A local energy with a node for an inverse-square-plus-quartic potential on the half-line

A particle on the half-line x > 0, with ψ(0) = 0, has H = −d²/dx² + V with V = x⁴/4 + 2/x² (ħ²/2m = 1). E₀ < E₁ < … are its levels. Bound the excited level E₁.

Bounds are rounded outwards (lower ones down, upper ones up). Gaps and percentages come from the rounded numbers as printed.

Writing ψ = xf(x) makes f a radial function in 3 dimensions, with ∇²f = f″ + 2f′/x and weight x².

Let ξ = P exp(−∫W dx) have one node in x > 0. States that vanish at ξ's node form a subspace of codimension one, on which Barta's argument works on each side, so E₁ ≥ inf U with U = Hξ/ξ = V + div W − W² + (2WP′ − ∇²P)/P and div W = W′ + 2W/x. W is chosen to cancel the pole, and primes mean d/dx.

Take P = x² − 3/2 and W = x. Then
  2WP′ − ∇²P = 4x² − 6 = 4(x² − 3/2)
  V + div W − W² = x⁴/4 − x² + 3 + 2/x²
  U = x⁴/4 − x² + 7 + 2/x²
  x²(U − 27/4) = x⁶/4 − x⁴ + x²/4 + 2 = (1/4)x²(x² − 3)² + (1/2)(x² − 2)² ≥ 0
so E₁ ≥ 27/4 = 6.75.

Take P = x² − 2 and W = 5x/4 − 1/x. Then
  2WP′ − ∇²P = 5x² − 10 = 5(x² − 2)
  V + div W − W² = x⁴/4 − 25x²/16 + 25/4
  U = x⁴/4 − 25x²/16 + 45/4
  U − 44/5 = x⁴/4 − 25x²/16 + 49/20 = (1/4)(x² − 25/8)² + 11/1280 ≥ 0
so E₁ ≥ 44/5 = 8.8.

Upper bound. The eigenvalues of H on any two-dimensional subspace, its Ritz values, lie above E₀ and E₁ in turn. Take φ = x^(3/2) e^(−3x²/4) and the orthogonal χ = (x² − 2)φ. Matrix elements are taken as (g, Hh) = ∫(g′h′ + Vgh). Averaging over the normalized φ², ⟨xⁿ⁺²⟩/⟨xⁿ⟩ = (n + 6)/3, so ⟨1/x²⟩ = 3/4, ⟨x²⟩ = 2, ⟨x⁴⟩ = 16/3, ⟨x⁶⟩ = 160/9 and ⟨x⁸⟩ = 640/9. Then
  (φ, Hφ) = ⟨x⁴/4 + 9x²/4 − 9/2 + 17/(4x²)⟩ = 4/3 + 9/2 − 9/2 + 51/16 = 217/48
  (φ, Hχ) = ⟨x⁶/4 + 7x⁴/4 − 12x² + 65/4 − 17/(2x²)⟩ = 40/9 + 28/3 − 24 + 65/4 − 51/8 = −25/72
  (χ, Hχ) = ⟨x⁸/4 + 5x⁶/4 − 37x⁴/2 + 213x²/4 − 47 + 17/x²⟩ = 160/9 + 200/9 − 296/3 + 213/2 − 47 + 51/4 = 163/12
  ‖χ‖² = ⟨x⁴ − 4x² + 4⟩ = 16/3 − 8 + 4 = 4/3
The Ritz values solve (E − 217/48)(E − 163/16) = 625/6912, so E₀ ≤ 353/48 − √((17/6)² + 625/6912) < 4.51 and E₁ ≤ 353/48 + √((17/6)² + 625/6912) < 10.21.

So 8.80 ≤ E₁ ≤ 10.21, a gap of 25% of the spacing E₁ − E₀ (5.62). Numerically (uncertified) E₁ ≈ 10.100. On the same scale the lower bounds 6.75 and 8.80 miss it by 60% and 23%, and the upper by 2.0%.